Ground-state phase diagram of the Ising model on the chain

The infinite chain has a site at every integer x, and R is the distance between two sites. Each site has a spin σ = ±1, and H = Σ J σᵢσⱼ + Σ Y σᵢσⱼσₖσₗ, counting each pair once, with couplings labelled by symmetry class. Y acts on every image of the straight row −2, 0, 1, 2 (2 per site).

class | R² | example | pairs per site
1 | 1 | 0 to 1 | 1
2 | 4 | 0 to 2 | 1
3 | 9 | 0 to 3 | 1

Bound the ground-state energy per site, E₀, for all real J₁, J₂, J₃ and Y.

With spatial averages C = ⟨σᵢσⱼ⟩ and U = ⟨σᵢσⱼσₖσₗ⟩, the energy per site is E = J₁C₁ + J₂C₂ + J₃C₃ + 2YU. An inequality that holds in every state of a small cluster can be averaged over all the cluster's symmetry images. That makes it a linear constraint on these moments in any configuration, periodic or not. Below, a, b, c, … are the values on a cluster's sites, in order, and brackets give the classes of their pairs.

On the straight row a at 0, b at 1, c at 2 [ab, bc in class 1; ac in 2], ⟨(a−b+c)²⟩ = 3 − 4C₁ + 2C₂ ≥ 1, as the sum is odd, so L₁ = 1 − 2C₁ + C₂ ≥ 0.
On the straight row a at 0, b at 1, c at 3 [ab in 1; bc in 2; ac in 3], (a−b+c)² ≥ 1 gives L₂ = 1 − C₁ − C₂ + C₃ ≥ 0.
On the sites of L₂, (a+b−c)² ≥ 1 gives L₃ = 1 + C₁ − C₂ − C₃ ≥ 0.
On the sites of L₁, (a+b+c)² ≥ 1 gives L₄ = 1 + 2C₁ + C₂ ≥ 0.
On the straight row a at −2, b at 0, c at 1, d at 2, add these lines, whose means follow the arrows:
  −cd → −C₁
  −ab → −C₂
  abcd → U
Over 2⁴ states the least sum is −1, so L₅ = 1 − C₁ − C₂ + U ≥ 0.
On the sites of L₅, add:
  −bd → −C₂
  −ac → −C₃
  abcd → U
Over 2⁴ states the least sum is −1, so L₆ = 1 − C₂ − C₃ + U ≥ 0.
On the sites of L₅, add:
  −bd → −C₂
  ac → C₃
  −abcd → −U
Over 2⁴ states the least sum is −1, so L₇ = 1 − C₂ + C₃ − U ≥ 0.
On the sites of L₅, add:
  bd → C₂
  −ac → −C₃
  −abcd → −U
Over 2⁴ states the least sum is −1, so L₈ = 1 + C₂ − C₃ − U ≥ 0.
On the sites of L₅, add:
  bd → C₂
  ac → C₃
  abcd → U
Over 2⁴ states the least sum is −1, so L₉ = 1 + C₂ + C₃ + U ≥ 0.
On the sites of L₅, add:
  cd → C₁
  −ab → −C₂
  −abcd → −U
Over 2⁴ states the least sum is −1, so L₁₀ = 1 + C₁ − C₂ − U ≥ 0.
On the straight row a at −1, b at 0, c at 1, d at 2, e at 3, add:
  bd → C₂
  −(abce + acde) → −2U
Over 2⁵ states the least sum is −1, so L₁₁ = 1 + C₂ − 2U ≥ 0.
On the sites of L₁₁, add:
  bd → C₂
  abce + acde → 2U
Over 2⁵ states the least sum is −1, so L₁₂ = 1 + C₂ + 2U ≥ 0.
On the sites of L₁₁, add:
  −(ab + bc + cd + de) → −4C₁
  2bd → 2C₂
  −(ad + be) → −2C₃
  abce + acde → 2U
Over 2⁵ states the least sum is −2, so L₁₃ = 1 − 2C₁ + C₂ − C₃ + U ≥ 0.
On the sites of L₁₁, add:
  ab + bc + cd + de → 4C₁
  2bd → 2C₂
  ad + be → 2C₃
  −(abce + acde) → −2U
Over 2⁵ states the least sum is −2, so L₁₄ = 1 + 2C₁ + C₂ + C₃ − U ≥ 0.

These enclose a polytope with 9 vertices. As E is linear, its least value at a vertex bounds E₀ from below.

vertex | k with Lₖ = 0 | C₁ | C₂ | C₃ | U | E
I | 1, 2, 3, 5, 6, 7, 8, 10, 11, 13 | 1 | 1 | 1 | 1 | J₁ + J₂ + J₃ + 2Y
II | 2, 3, 4, 5, 6, 7, 9, 10, 12, 14 | −1 | 1 | −1 | −1 | J₂ − J₁ − J₃ − 2Y
III | 3, 4, 6, 8, 12, 13 | −1/3 | −1/3 | 1 | −1/3 | (3J₃ − J₁ − J₂ − 2Y)/3
IV | 1, 4, 8, 9, 11, 12, 13, 14 | 0 | −1 | 0 | 0 | −J₂
V | 5, 6, 12, 13 | 1/5 | 1/5 | 1/5 | −3/5 | (J₁ + J₂ + J₃ − 6Y)/5
VI | 1, 2, 7, 9, 11, 14 | 1/3 | −1/3 | −1 | 1/3 | (J₁ − J₂ − 3J₃ + 2Y)/3
VII | 1, 2, 5, 9, 12, 13 | 1/2 | 0 | −1/2 | −1/2 | (J₁ − J₃ − 2Y)/2
VIII | 3, 4, 8, 10, 11, 14 | −1/2 | 0 | 1/2 | 1/2 | (J₃ + 2Y − J₁)/2
IX | 7, 10, 11, 14 | −1/5 | 1/5 | −1/5 | 3/5 | (J₂ + 6Y − J₁ − J₃)/5

Periodic structures realize these:
I: σ = +1 everywhere.
II: σ = −1 only where x ≡ 0 mod 2 (2-site cell).
III: σ = +1 only where x ≡ 0 mod 3 (3-site cell).
IV: σ = −1 only where x ≡ 0, 1 mod 4 (4-site cell).
V: σ = +1 only where x ≡ 0 mod 5 (5-site cell).
VI: σ = −1 only where x ≡ 0, 1, 2 mod 6 (6-site cell).
VII: σ = −1 only where x ≡ 0, 1, 2, 3 mod 8 (8-site cell).
VIII: σ = −1 only where x ≡ 0, 1, 3, 6 mod 8 (8-site cell).
IX: σ = −1 only where x ≡ 0, 1, 2, 4, 8 mod 10 (10-site cell).

As all 9 are realized, the bound is always exact. A realized vertex is a ground state wherever no adjacent vertex (in brackets) is lower, for example:
VII: J₁ + 2J₂ + 3J₃ + 6Y ≥ 0 (I), 2J₂ ≥ 3J₁ + J₃ + 2Y (II), J₃ + 2Y ≥ J₁ + 2J₂ (IV), 2J₂ + 7J₃ ≥ 3J₁ + 2Y (V), 10Y ≥ J₁ + 2J₂ + 3J₃ (VI).
VIII: 3J₁ + 2J₂ + J₃ + 2Y ≥ 0 (I), 2J₂ ≥ J₁ + 3J₃ + 6Y (II), J₁ + 3J₃ ≥ 2J₂ + 10Y (III), J₁ ≥ 2J₂ + J₃ + 2Y (IV), 3J₁ + 2J₂ + 2Y ≥ 7J₃ (IX).
IX: 3J₁ + 2J₂ + 3J₃ + 2Y ≥ 0 (I), J₂ ≥ J₁ + J₃ + 4Y (II), 2J₁ ≥ 2J₂ + 3J₃ + 2Y (VI), 7J₃ ≥ 3J₁ + 2J₂ + 2Y (VIII).

The last table starts from the box in which each moment has its own range, and admits the Lₖ by cluster size. It counts the region's vertices and those that a structure realizes. The searches whose results were kept took 0.6 s.

inequalities | vertices | realized | relative volume
none | 16 | 2 | 15.0
up to 3 sites | 12 | 2 | 4.17
up to 4 sites | 10 | 6 | 1.67
up to 5 sites | 9 | 9 | 1.00